A lower bound worked in full for SiCSi⁻ with Si1–C–Si2 at 120°, (3e, 4o)

The model geometry is linear, with these bond lengths in Å: each Si–C 1.72. From there the angle Si1–C–Si2 is set to 120°. H is the Coulomb Hamiltonian of 3 electrons in the 4 natural orbitals of a ²A₂ CASSCF/cc-pVDZ solution, with 16 inner orbitals (8 a₁, 1 a₂, 1 b₁, 6 b₂) kept full.

Orbitals (C2v labels; main atomic weights; outer means beyond the valence shells):
1 (b₁): π(Si–C); Si 3p 52%, C 2p 47%
2 (a₂): nonbonding π; Si 3p 98%
3 (b₁): π*(Si–C); C 2p 51%, Si 3p 47%
4 (b₂): partly outer

With E_pq = Σ_σ a†_pσ a_qσ, and leaving out the constant energy of the nuclei and inner orbitals, H = Σ h_pq E_pq + ½ Σ (pq|rs)(E_pq E_rs − δ_qr E_ps). The integrals below, rounded to whole millihartrees (mEh), define this finite model, whose lower bounds say nothing about the continuum. Those not related to them by permutation symmetry are zero.
h₁₁ = −696, h₂₂ = −452, h₃₃ = −434, h₄₄ = −133, h₁₃ = −95
(11|11) = 337, (22|22) = 249, (33|33) = 332, (44|44) = 275, (11|22) = 249, (11|33) = 325, (11|44) = 280, (22|33) = 243, (22|44) = 252, (33|44) = 273
(12|12) = 51, (13|13) = 83, (14|14) = 21, (23|23) = 51, (24|24) = 40, (34|34) = 16
(11|13) = 77, (12|23) = −47, (13|22) = −5, (13|33) = 81, (13|44) = 21, (14|34) = −14

Enclose its lowest doublet energy E by a trial state and a certificate short enough to check.

Energy bounds are rounded outwards (lower ones down, upper ones up), and floors on eigenvalues and the certificate's constant are rounded down. Gaps come from the printed energies.

The determinant Φ with occupations |2100⟩ has E₀ = 2h₁₁ + h₂₂ + (11|11) + 2(11|22) − (12|12) = −1060. These orthogonal functions have its spin:
E₃₁²Φ/2, with coupling to Φ (13|13) = 83, lies −2h₁₁ + 2h₃₃ − (11|11) + (33|33) − 2(11|22) + 2(22|33) + (12|12) − (23|23) = 507 above it
E₃₂E₂₁Φ, with squared norm 2 and coupling to Φ h₁₃ + (11|13) + (12|23) + (13|22) = −70
On Φ and these, H − E₀ has the lower triangle [0; 83, 507; −70, 75, 558]. The coefficients 1, −0.18, 0.14 give E ≤ −1060 − 25.8964/1.0716 ≤ −1084.16. Full CI, which is numerically exact, gives E ≤ −1088.641, so the correlation energy E₀ − E is 28.641 mEh.

On 3 electrons, H is a sum over pairs of K = (h + h′)/2 + v, where h and h′ act on the pair's two electrons and v is their repulsion. A doublet has on average 1.5 singlet and 1.5 triplet pairs. Each costs at least K's lowest eigenvalue for its spin (the D condition). The normalized pair 11 has 2×(−696)/2 + 337 = −359.0, and 12 has (−696 − 452)/2 + 249 ± 51. Here are K's blocks, as rounded lower triangles, each with a floor on its eigenvalues that was proved by exact elimination.
Singlet 11, 13, 22, 33, 44: [−359.0; 41.7, −157.0; 51.0, −66.5, −203.0; 83.0, 47.4, 51.0, −102.0; 21.0, −19.8, 40.0, 16.0, 142.0] ≥ −398.8
Singlet 12, 23: [−274.0; −99.5, −149.0] ≥ −329.1
Singlet 14, 34: [−113.5; −40.5, 5.5] ≥ −126.0
Singlet 24: −0.5
Triplet 12, 23: [−376.0; 5.5, −251.0] ≥ −376.3
Triplet 13: −323.0
Triplet 14, 34: [−155.5; −12.5, −26.5] ≥ −156.8
Triplet 24: −80.5
So E ≥ −1.5×398.8 − 1.5×376.3 ≥ −1162.7, a gap of 259% of the correlation energy.

Holes give the Q condition. The full shell has the Fock elements F₁₁ = −696 + 337 + 2×249 − 51 + 2×325 − 83 + 2×280 − 21 = 1194, F₂₂ = −452 + 249 + 2×249 − 51 + 2×243 − 51 + 2×252 − 40 = 1143, F₃₃ = −434 + 332 + 2×325 − 83 + 2×243 − 51 + 2×273 − 16 = 1430, F₄₄ = −133 + 275 + 2×280 − 21 + 2×252 − 40 + 2×273 − 16 = 1675 and F₁₃ = 156, and the energy tr(h + F) = 3727. Its 5 holes have −F for h and the same repulsion, and form 4 singlet and 6 triplet pairs.
Singlet 11, 13, 22, 33, 44: [−260.0; 53.7, −248.0; 51.0, −66.5, −322.5; 83.0, 59.4, 51.0, −383.0; 21.0, −19.8, 40.0, 16.0, −562.5] ≥ −570.4
Singlet 12, 23: [−284.3; −91.0, −349.3] ≥ −413.5
Singlet 14, 34: [−416.3; −32.0, −487.3] ≥ −499.6
Singlet 24: −412.5
Triplet 12, 23: [−386.3; −3.0, −451.3] ≥ −451.5
Triplet 13: −414.0
Triplet 14, 34: [−458.3; −4.0, −519.3] ≥ −519.6
Triplet 24: −492.5
So E ≥ 3727 − 4×570.4 − 6×519.6 = −1672.2, a gap of 2037%.

Subtracting squares first does better. Let γ_pq = ⟨E_pq⟩ and Γ_pq,rs = Σ_στ ⟨a†_pσ a†_qτ a_sτ a_rσ⟩ = Γ_qp,sr = Γ_rs,pq in a real state, so that ⟨H⟩ = Σ h_pq γ_pq + ½ Σ (pr|qs) Γ_pq,rs. ‖B‖² is ⟨B†B⟩ summed over any spin components, P†_pq = a†_p↑a†_q↓ + a†_q↑a†_p↓ (one term if p = q), and σ_pq = a†_p σ a_q with Pauli's matrices.
s₁ = ‖E₂₃ − 0.98E₁₂ − 0.32E₂₁ + 0.25E₃₂‖² = 0.1024γ₁₁ + 1.0229γ₂₂ + γ₃₃ − 0.64γ₁₃ + 1.0628Γ₁₂,₂₁ + 1.0625Γ₂₃,₃₂ + 0.6272Γ₁₁,₂₂ − 1.13Γ₁₂,₂₃ − 2.12Γ₁₃,₂₂ + 0.5Γ₂₂,₃₃
s₂ = ‖P†₁₁ + 0.79P†₁₃ + 0.2P†₃₃‖² = 2.2882 − 1.6241γ₁₁ − 0.6641γ₃₃ − 1.896γ₁₃ + 0.5Γ₁₁,₁₁ + 0.6241Γ₁₃,₁₃ + 0.6241Γ₁₃,₃₁ + 0.02Γ₃₃,₃₃ + 1.58Γ₁₁,₁₃ + 0.2Γ₁₁,₃₃ + 0.316Γ₁₃,₃₃
s₃ = ‖P†₁₃ − 0.75P†₁₁ − 0.17P†₃₃‖² = 2.5914 − 1.5625γ₁₁ − 1.0289γ₃₃ + 1.84γ₁₃ + 0.28125Γ₁₁,₁₁ + Γ₁₃,₁₃ + Γ₁₃,₃₁ + 0.01445Γ₃₃,₃₃ − 1.5Γ₁₁,₁₃ + 0.1275Γ₁₁,₃₃ − 0.34Γ₁₃,₃₃
s₄ = ‖σ₁₃ − 0.2σ₃₁ + 0.14σ₂₂‖² = 0.12γ₁₁ + 0.0588γ₂₂ + 3γ₃₃ − 2.08Γ₁₃,₁₃ − 1.04Γ₁₃,₃₁ − 0.0588Γ₂₂,₂₂ + 1.2Γ₁₁,₃₃ − 0.448Γ₁₂,₂₃ − 0.224Γ₁₂,₃₂

In ⟨H⟩ − 70.2s₁ − 90s₂ − 11s₃ − 32.7s₄, these coefficients change:
constant: −2.2882×90 − 2.5914×11 ≥ −234.45
γ₁₁: −696 − 0.1024×70.2 + 1.6241×90 + 1.5625×11 − 0.12×32.7 ≈ −543.76
γ₂₂: −452 − 1.0229×70.2 − 0.0588×32.7 ≈ −525.73
γ₃₃: −434 − 70.2 + 0.6641×90 + 1.0289×11 − 3×32.7 ≈ −531.21
γ₁₃: −190 + 0.64×70.2 + 1.896×90 − 1.84×11 ≈ 5.33
Γ₁₁,₁₁: 168.5 − 0.5×90 − 0.28125×11 ≈ 120.41
Γ₁₂,₂₁: 51 − 1.0628×70.2 ≈ −23.61
Γ₁₃,₁₃: 325 − 0.6241×90 − 11 + 2.08×32.7 ≈ 325.85
Γ₁₃,₃₁: 83 − 0.6241×90 − 11 + 1.04×32.7 ≈ 49.84
Γ₂₂,₂₂: 124.5 + 0.0588×32.7 ≈ 126.42
Γ₂₃,₃₂: 51 − 1.0625×70.2 ≈ −23.59
Γ₃₃,₃₃: 166 − 0.02×90 − 0.01445×11 ≈ 164.04
Γ₁₁,₁₃: 154 − 1.58×90 + 1.5×11 = 28.3
Γ₁₁,₂₂: 51 − 0.6272×70.2 ≈ 6.97
Γ₁₁,₃₃: 83 − 0.2×90 − 0.1275×11 − 1.2×32.7 ≈ 24.36
Γ₁₂,₂₃: −94 + 1.13×70.2 + 0.448×32.7 ≈ −0.02
Γ₁₂,₃₂: −10 + 0.224×32.7 ≈ −2.68
Γ₁₃,₂₂: −94 + 2.12×70.2 ≈ 54.82
Γ₁₃,₃₃: 162 − 0.316×90 + 0.34×11 = 137.3
Γ₂₂,₃₃: 51 − 0.5×70.2 = 15.9
Sharing each, unrounded, among its equal moments gives new integrals, and a new K.
Singlet 11, 13, 22, 33, 44: [−302.94; 21.89, −161.80; 6.97, 38.77, −272.88; 24.36, 98.97, 15.90, −203.13; 21.00, −19.80, 40.00, 16.00, 142.00] ≥ −309.36
Singlet 12, 23: [−309.35; −0.02, −309.06] ≥ −309.36
Singlet 14, 34: [−37.38; 8.33, −43.11] ≥ −49.06
Singlet 24: at least −37.37
Triplet 12, 23: [−262.13; −0.01, −261.88] ≥ −262.14
Triplet 13: at least −261.48
Triplet 14, 34: [−79.38; 36.33, −75.11] ≥ −113.64
Triplet 24: at least −117.37
So E ≥ −234.45 − 1.5×309.36 − 1.5×262.14 = −1091.70, a gap of 11%, and with the short trial state −1091.70 ≤ E ≤ −1084.16.

What each square buys, with the weights optimized afresh each time:
square | E ≥ with those up to it | E ≥ with all but it
s₁ | −1132.8 | −1155.4
s₂ | −1102.0 | −1131.8
s₃ | −1098.1 | −1099.1
s₄ | −1091.7 | −1098.1

A semidefinite program over all squares of aa, a†a† and a†a (DQG) certifies −1090.74 (a gap of 7.3%, in 0.02 s). Adding T1 and T2′, the sums of two squares of cubic operators whose three-electron terms cancel, gives −1088.642 (exact but for rounding).